Closed-form bounds for 9,10-diphenylanthracene in the Hubbard model

The molecule is C₂₆H₁₈, with the SMILES c1ccc(-c2c3ccccc3c(-c3ccccc3)c3ccccc23)cc1. Its 26 carbons, numbered in that order, have one π orbital each, and the 30 bonds are 1–2–…–18, 19–20–21–22–23–24, 25–26, 1–26, 4–25, 5–24, 6–11, 12–19, 13–18 and 19–24. The Hamiltonian is H = −t Σ hᵢⱼ + U Σ nᵢ↑nᵢ↓, where hᵢⱼ = Σσ (c†ᵢσ cⱼσ + h.c.) hops along a bond. Here t = 1 and U = 2.4, so energies are in units of t.

We bracket E₀, the lowest energy of this finite lattice model with 26 π electrons, from the bond graph and its spectrum. Working figures are rounded, while bounds come from interval arithmetic.

Bounds are rounded outwards (lower ones down, upper ones up), and working figures to the nearest. Gaps and percentages come from the printed bounds.

The graph is bipartite, with the 13 atoms 1, 3, 5, 7, 9, 11, 13, 15, 17, 19, 21, 23 and 25 on one sublattice and 13 on the other, so by Lieb's theorem the ground state has spin 0. Its adjacency matrix A has no zero eigenvalues, and the eigenvalues are ±x, where y = x² solves y¹³ − 30y¹² + 393y¹¹ − … − 256 = 0. So x = 2.56155, 2.17009, 2 (twice), 1.56155, 1.48119, 1 (six times) and 0.31111. Dropping the repulsion gives E₀ ≥ −2Σx ≥ −36.171.

Langer and Mattis's bound splits H − 15.6 by spin, into two copies of Tσ + 0.6Σsᵢ(nᵢσ − ½), where Tσ is one spin's hopping and sᵢ = 2nᵢ,−σ − 1 = ±1 is conserved. With s the diagonal matrix of those signs, each is at least −½tr√(A² + 0.36 − 0.6(As + sA)). Changing sign on one sublattice reverses only the last term, so by concavity it can be dropped:
E₀ ≥ 15.6 − tr√(A² + 0.36) ≈ 15.6 − 2(2.63088 + 2.25151 + 2×2.08806 + 1.67285 + 1.59810 + 6×1.16619 + 0.67586) = −24.40492, and the certified bound is E₀ ≥ −24.405.

Counting closed walks avoids the eigenvalues. From tr A² = 60, Jensen's inequality gives E₀ ≥ 15.6 − 26√(30/13 + 0.36) ≥ −26.866. The graph has 30 bonds, 42 two-bond paths, 62 three-bond paths, eight three-armed stars and five 6-cycles, so tr A⁴ = 2×30 + 4×42 = 228 and tr A⁶ = 2×30 + 12×42 + 6×62 + 12×8 + 12×5 = 1092. The Gauss rule with these moments of y = x² has nodes at the roots of 97y² − 613y + 564, 1.11777 and 5.20182, with weights 18.42468 and 7.57532. It can only overestimate √(y + 0.36), whose fourth derivative is negative, so E₀ ≥ −24.663, which recovers 90% of the 2.461 that Jensen lost.

For upper bounds, let the two spins fill the negative levels of −A with opposite staggered potentials ±Δ. At Δ = 0.4, with ω = √(x² + Δ²), each eigenvalue ±x contributes −x²/ω to the hopping energy and Δ/ω to the total staggered moment.

x | eigenvalues | ω | x²/ω | Δ/ω
2.56155 | 2 | 2.5926 | 2.5309 | 0.1543
2.17009 | 2 | 2.2066 | 2.1342 | 0.1813
2.00000 | 4 | 2.0396 | 1.9612 | 0.1961
1.56155 | 2 | 1.6120 | 1.5127 | 0.2481
1.48119 | 2 | 1.5343 | 1.4299 | 0.2607
1.00000 | 12 | 1.0770 | 0.9285 | 0.3714
0.31111 | 2 | 0.5067 | 0.1910 | 0.7894

The hopping energy is −34.5842, and the moment per atom is m = 0.32726. Each atom's double occupancy is (1 − mᵢ²)/4, and uneven moments only lower the total, so this spin-density wave's repulsion is at most 15.6(1 − m²) ≈ 13.9293, and E₀ ≤ −20.654. A self-consistent unrestricted determinant reaches −20.676, with |n↑ − n↓| = 0.38 (5, 12), 0.36 (7, 10, 20, 23), 0.32 (8, 9, 21, 22), 0.31 (3, 14, 18, 25), 0.30 (1, 16), 0.28 (2, 15, 17, 26), 0.25 (6, 11, 19, 24) and 0.23 (4, 13) on the atoms in brackets.

The free determinant Φ can also be mixed with Σ(nᵢ↑ − ½)(nᵢ↓ − ½)Φ. Φ's bond orders pᵢⱼ = (sign A)ᵢⱼ are 0.656 (1–2), 0.681 (2–3), 0.603 (3–4), 0.412 (4–5), 0.545 (5–6), 0.554 (6–7), 0.502 (6–11), 0.727 (7–8) and 0.596 (8–9) up to symmetry. Before rounding, they have Σp⁴ = 4.5386 over all pairs and Σp³ = 6.9515 over bonds. By Wick's theorem the new state has norm² v = (26 + 2×4.5386)/16 = 2.1923, and lies (36.1710 + 2×6.9515)/(4v) = 5.7102 above Φ. This two-state mixture has about −20.5710 + 2.8551 − √(2.8551² + 5.76v), and gives E₀ ≤ −22.274.

With the two-state mixture, −24.405 ≤ E₀ ≤ −22.274, a gap of 9.6% of that state's binding energy from separate atoms. Redoing the closed-form constructions at other U, with Δ retuned (to 0, the free determinant, for U ≤ 2), gives:

U | E₀ ≥ | ≤ spin-density wave | ≤ two-state mixture | gap to the best of these
0.5 | −33.113 | −32.920 | −33.015 | 0.30%
1 | −30.414 | −29.670 | −30.032 | 1.3%
2 | −25.920 | −23.170 | −24.429 | 6.1%
4 | −19.571 | −13.833 | −13.890 | 41%
8 | −12.649 | −7.333 | 6.500 | 72%
16 | −7.111 | −3.728 | 46.823 | 91%